The saturation field of the Hubbard model with correlated hopping on the three-leg ladder

Spin-½ electrons move on an infinite one-dimensional lattice with sites A, B and C in each cell. Each cell's bonds, with the far end's cell offset in brackets, are of three types:
  α (legs): A–A(1), C–C(1)
  β (legs): B–B(1)
  γ (rungs): A–B, B–C
Coordination numbers are 3 for A and C, and 4 for B.

  H = Σ_bonds [−t T_ij + κ(X_ij + X_ji)] + Σ_sites U d_i,

with T_ij = Σ_σ (c†_iσ c_jσ + h.c.), n_i = n_i↑ + n_i↓, d_i = n_i↑ n_i↓ and X_ij = Σ_σ (c†_iσ c_jσ + h.c.) n_i,−σ. Here t = 1, κ = 0.6 and U = 4. There is n = 1 electron per site. A field adds −ω times the total Sᶻ. What is the least ω = ω_c at which the state with all spins up is a ground state?

Bounds are rounded outwards (lower ones down, upper ones up), and Lanczos's values of Δ up. Percentages come from the printed bounds.

A lower bound on ω_c. The polarized state cannot hop, and is an eigenstate of H with energy 0 per site. If one flipped spin changes H by Δ, a dilute gas of them wins for ω < −Δ. Apply −S⁻_A + 2 S⁻_B − S⁻_C, summed over the cells R with phase exp(ikR) at k = π. Lanczos's recursion from this state has the diagonal elements 0, 4, 4, 4, ≈3.8654 and squared couplings 2.24, 496/175, 9397/5425, ≈2.0406. Numbers marked ≈ are rounded from exact fractions, which the later steps use. Two vectors give Δ = 2 − √(4 + 2.24) ≤ −0.4979, and further ones −0.5675, −0.5745 and −0.5753.
A larger basis has every configuration, up to translation, that H reaches in a few steps from a flip within one site. With 155 of them, the lowest Δ is about −0.291 at k = 0, −0.313 at π/6, −0.370 at π/3, −0.443 at π/2, −0.511 at 2π/3, −0.559 at 5π/6 and −0.576 at π. At k = π the proved bounds are:
steps | configurations | ω_c is at least
1 | 13 | 0.4979
2 | 29 | 0.5684
3 | 47 | 0.5754
4 | 65 | 0.5759
6 | 101 | 0.5760
Going on to 209 configurations adds nothing at this precision.
The flip can also fall apart. A hole at k = π changes H by at most −3.4142, and a distant down electron at k = π by at most 3.3172, so ω_c ≥ 0.097, which is no better.

An upper bound. Spread the terms of one cell of H − ωSᶻ − μ Σ n_i over equivalent places in a cluster operator h, or in several (I, II, …). The whole is then a positive sum of symmetric copies of these, so if all spins up is lowest in each, it is an exact ground state. The table has the least ω for which this was proved, with each type of term's total shared equally and with the shares optimized. In equal sharing, each of several clusters counts once for every symmetric copy that it has per cell. The equivalent sites are A ~ C. Sites are named by position, so B1 is site B of cell 1.
row | sites | bonds | equal weights | optimized | excess over 0.576 | seconds
(a) | A0 B0; B0 B1; A0 A1 | 1γ; 1β; 1α | 1.774 | 1.355 | 135% | 0.2
(b) | A0 B0 A1; A0 B0 B1 | 1α 1γ; 1β 1γ | 1.420 | 1.013 | 76% | 0.3
(c) | A0 B0 A1 B1 | 1α 1β 2γ | 0.928 | 0.928 | 61% | 0.1
(d) | A0 B0 C0 A1 B1 | 1α 1β 3γ | 1.268 | 0.873 | 52% | 0.5
(e) | A0 B0 A1 B1 A2 | 2α 1β 2γ | 1.020 | 0.880 | 53% | 0.3
(f) | A0 B0 C0 A1 B1 C1 | 2α 1β 4γ | 0.844 | 0.844 | 47% | 0.5
(g) | A0 A1 B1 A2 B2 A3 | 3α 1β 2γ | 1.132 | 0.866 | 50% | 1
(h) | A0 B0 C0 A1 B1 C1 B2 | 2α 2β 4γ | 0.926 | 0.736 | 28% | 3
(i) | A0 B0 A1 B1 C1 A2 B2 | 2α 2β 4γ | 1.039 | 0.679 | 18% | 3

Row (a), with sites numbered from 1 as listed, has bonds γ 12 in I, β 12 in II and α 12 in III. At ω = 1.36 and μ = 3.203, take
  h on I = −2 T_12 + 1.2 X_12 + 1.2 X_21 + 4.137 d_1 + 0.898 d_2 − 2.665 n_1 − 1.045 n_2 − 0.907 Sᶻ_1 − 0.68 Sᶻ_2.
  h on II = −T_12 + 1.2(X_12 + X_21)/2 + 3.102(d_1 + d_2)/2 − 2.158(n_1 + n_2)/2 − 0.68(Sᶻ_1 + Sᶻ_2)/2.
  h on III = −2 T_12 + 2.4(X_12 + X_21)/2 + 3.863(d_1 + d_2)/2 − 3.741(n_1 + n_2)/2 − 1.813(Sᶻ_1 + Sᶻ_2)/2.
All spins up has −4.5035, −2.498 and −4.6475. With Sᶻ lower by ½, 1, 3/2, … the lowest levels exceed that by about 0.07, 0.003, 0.91, 1.59 on I; 0.25, 0.001, 0.59, 0.68 on II; 0.11, 0.003, 1.02, 1.81 on III. So ω_c ≤ 1.36. The table's 1.355 has a separate certificate, not shown, with less rounded coefficients.

Row (c) has bonds α 13, β 24, γ 12 34. At ω = 0.93 and μ = 3.781, take
  h = −2 T_13 − T_24 − 2(T_12 + T_34)/2 + 2.4(X_13 + X_31)/2 + 1.2(X_24 + X_42)/2 + 1.2(X_12 + X_34)/2 + 1.2(X_21 + X_43)/2 + 8(d_1 + d_3)/2 + 4(d_2 + d_4)/2 − 7.562(n_1 + n_3)/2 − 3.781(n_2 + n_4)/2 − 1.86(Sᶻ_1 + Sᶻ_3)/2 − 0.93(Sᶻ_2 + Sᶻ_4)/2.
All spins up has −12.738. The levels exceed that by about 0.0008, 0.001, 0.28, 0.45, 0.87, 1.15, 2.05, 2.79. So ω_c ≤ 0.93. The table's 0.928 has a separate certificate.

Row (f) has bonds α 14 36, β 25, γ 12 23 45 56. At ω = 0.85 and μ = 2.992, take
  h = −2(T_14 + T_36)/2 − T_25 − 2(T_12 + T_23 + T_45 + T_56)/4 + 2.4(X_14 + X_36 + X_41 + X_63)/4 + 1.2(X_25 + X_52)/2 + 1.2(X_12 + X_32 + X_45 + X_65)/4 + 1.2(X_21 + X_23 + X_54 + X_56)/4 + 8(d_1 + d_3 + d_4 + d_6)/4 + 4(d_2 + d_5)/2 − 5.984(n_1 + n_3 + n_4 + n_6)/4 − 2.992(n_2 + n_5)/2 − 1.7(Sᶻ_1 + Sᶻ_3 + Sᶻ_4 + Sᶻ_6)/4 − 0.85(Sᶻ_2 + Sᶻ_5)/2.
All spins up has −10.251. The levels exceed that by about 0.001, 0.003, 0.21, 0.14, 0.52, 0.36, 0.94, 0.99, 1.48, 1.70, 2.13, 2.55. So ω_c ≤ 0.85. The table's 0.844 has a separate certificate.

Row (i) is best, and equal weights reach only 0.844. Result: 0.576 ≤ ω_c ≤ 0.679. So no larger complex can lie more than 0.103 per flip below the best of the trial states. The upper bound comes from row (i), by a separate certificate that is not shown.